The saturation field of a spin-(½, 1) Heisenberg strip with two sites, three triangles and one square per cell

Each cell n ∈ ℤ has spins aₙ and bₙ of lengths ½ and 1 (ħ = 1), and

H = H₀ − h Sᶻ_total, with H₀ = Σₙ [aₙ·bₙ + bₙ·aₙ₊₁ + aₙ·aₙ₊₁ + aₙ·aₙ₊₂ + bₙ·bₙ₊₁].

Bracket h_sat, the least h at which the polarized state is a ground state.

Upper bounds are rounded up, after adding a tiny safety margin.

The polarized state has ⟨H₀⟩ = 2 × 1/2 + 2 × 1/4 + 1 = 2.5 per cell. A magnon (one spin lowered by a step) of momentum k costs an eigenvalue of h + T, where the Hermitian matrix T has

T_aa = −4 + cos k + cos 2k, T_bb = −3 + 2 cos k, T_ab = 0.5√2 (1 + e^(−ik)).

With u = cos k, det(h + T) = h² + 2u²h + 3uh − 8h + 4u³ − 4u² − 14u + 14. This is h(h − 3) at k = 0 and (h − 5)(h − 4) at k = π. Over all k, the largest root in h occurs at k ≈ 0.571π. Below it a magnon lowers the energy, so h_sat ≥ h₁ ≈ 5.501556.

For each spin let ν = s − Sᶻ and β = S⁺/√(2s). Then, summing the quadratic form over sites, H = const + β†(h + T)β + V, with

V = Σₙ [ν(aₙ)ν(bₙ) + ν(bₙ)ν(aₙ₊₁) + ν(aₙ)ν(aₙ₊₁) + ν(aₙ)ν(aₙ₊₂) + ν(bₙ)ν(bₙ₊₁) + (h − 3) ν(bₙ)(ν(bₙ) − 1)/2].

Every part is nonnegative at h₁, so h_sat = h₁ exactly.

For comparison, H is the sum of the translates of

K = (1/2) (a₁·b₁ + a₂·b₂ + b₁·a₂ + b₂·a₃ + a₁·a₂ + a₂·a₃) + a₁·a₃ + b₁·b₂ − h[(1/3) (aᶻ₁ + aᶻ₂ + aᶻ₃) + (1/2) (bᶻ₁ + bᶻ₂)],

whose polarized state lies below all its states with 1, 2, 3 and 4 magnons beyond h ≈ 6.00000, 5.108, 4.202 and 3.328 respectively (no larger number needs more than the highest of these), so h_sat ≤ 6.00001. Adding to K the best terms that cancel between translates gives 5.50156.

With coupling g on bₙ·bₙ₊₁, the cluster a₁…a₄ confirms each h₁ as h_sat to 0.00001:

g | h₁ | reached at
−1 | 5.2405 | k ≈ 0.565π
0.25 | 5.3344 | k ≈ 0.561π
0.5 | 5.3723 | k ≈ 0.561π
1.5 | 7 | k = π
2 | 9 | k = π
3 | 13 | k = π